A particle in a wavy disc with the harmonics 2, 4 and 6

A hard wall follows (ρ cos t, ρ sin t), with ρ = 1 + 0.1 cos 2t + 0.05 cos 4t − 0.05 cos 6t. Bound the lowest eigenvalue λ of the continuum −∇² inside.

Bounds, including those on the sums u and v, are rounded outwards (lower ones down, upper ones up). Percentages come from the printed bounds.

The area is 1.0075π, so Faber–Krahn gives λ ≥ 5.740. In polar coordinates, these two sums solve −∇²ψ = k²ψ exactly, for k = 2.41 and 2.5:

u = J₀(2.41r) + 0.27 J₂(2.41r) cos 2θ + 1.2 J₄(2.41r) cos 4θ − 25 J₆(2.41r) cos 6θ + 230 J₈(2.41r) cos 8θ
v = J₀(2.5r) + 0.31 J₂(2.5r) cos 2θ + J₄(2.5r) cos 4θ − 19 J₆(2.5r) cos 6θ + 170 J₈(2.5r) cos 8θ

Along the part of the wall that symmetry doesn't repeat, with each term rounded to four decimals and left out if that gives zero:

t | r | u on the wall | v on the wall
0° | 1.100 | −0.1204 + 0.1255 + 0.1074 − 0.1459 + 0.0446 = 0.0112 | −0.1641 + 0.1469 + 0.1007 − 0.1355 + 0.0436 = −0.0084
7.5° | 1.105 | −0.1254 + 0.1215 + 0.0943 − 0.1055 + 0.0230 = 0.0079 | −0.1690 + 0.1422 + 0.0884 − 0.0980 + 0.0225 = −0.0139
15° | 1.112 | −0.1331 + 0.1093 + 0.0556 − 0.0242 = 0.0076 | −0.1764 + 0.1278 + 0.0521 − 0.0236 = −0.0201
22.5° | 1.106 | −0.1271 + 0.0890 + 0.1063 − 0.0465 = 0.0217 | −0.1706 + 0.1042 + 0.0987 − 0.0454 = −0.0131
30° | 1.075 | −0.0924 + 0.0618 − 0.0498 + 0.1286 − 0.0187 = 0.0295 | −0.1369 + 0.0726 − 0.0468 + 0.1195 − 0.0183 = −0.0099
37.5° | 1.018 | −0.0249 + 0.0307 − 0.0720 + 0.0673 + 0.0123 = 0.0134 | −0.0704 + 0.0363 − 0.0678 + 0.0626 + 0.0121 = −0.0272
45° | 0.950 | 0.0612 − 0.0657 + 0.0145 = 0.0100 | 0.0156 − 0.0621 + 0.0142 = −0.0323
52.5° | 0.895 | 0.1338 − 0.0270 − 0.0463 − 0.0328 + 0.0046 = 0.0323 | 0.0890 − 0.0323 − 0.0438 − 0.0306 + 0.0045 = −0.0132
60° | 0.875 | 0.1616 − 0.0508 − 0.0246 − 0.0406 − 0.0038 = 0.0418 | 0.1173 − 0.0609 − 0.0234 − 0.0380 − 0.0038 = −0.0088
67.5° | 0.894 | 0.1359 − 0.0737 − 0.0324 − 0.0091 = 0.0207 | 0.0911 − 0.0881 − 0.0303 − 0.0089 = −0.0362
75° | 0.938 | 0.0764 − 0.0951 + 0.0315 − 0.0066 = 0.0062 | 0.0309 − 0.1133 + 0.0298 − 0.0065 = −0.0591
82.5° | 0.982 | 0.0199 − 0.1110 + 0.0637 + 0.0551 + 0.0094 = 0.0371 | −0.0259 − 0.1316 + 0.0601 + 0.0513 + 0.0092 = −0.0369
90° | 1.000 | −0.0027 − 0.1168 + 0.0783 + 0.0861 + 0.0216 = 0.0665 | −0.0484 − 0.1383 + 0.0738 + 0.0803 + 0.0211 = −0.0115

A fine grid with a bound on the second derivative proves u ≥ 0.0056 and v ≤ −0.0063 on the whole wall. As v(0) = 1, a nodal domain of v lies inside, so λ ≤ 2.5² = 6.25. If u were negative somewhere inside, that nodal domain would have the level 2.41², and so by Faber–Krahn an area of at least 0.9957π. For r ≤ 0.15, |Jₘ(x)| ≤ (x/2)ᵐ/m! gives u ≥ J₀(0.3615) − 0.005 > 0. The remaining area 0.985π is too small. So u is positive, and by Barta λ ≥ 2.41² = 5.8081. Linear programs for the coefficients, which must leave a margin for the gaps in the grid, give:

highest order | lower | upper | gap/upper | time
0 | 4.67 | 7.56 | 38% | 0.2 s
2 | 5.16 | 6.72 | 23% | 0.4 s
4 | 5.23 | 6.71 | 22% | 0.4 s
8 | 5.86 | 6.18 | 5.2% | 0.6 s
14 | 5.96 | 6.08 | 2.0% | 0.7 s
22 | 6.001 | 6.040 | 0.65% | 1.0 s
34 | 6.011 | 6.030 | 0.32% | 1.6 s

The best lower bound, 6.011, beats Faber–Krahn by 4.7%.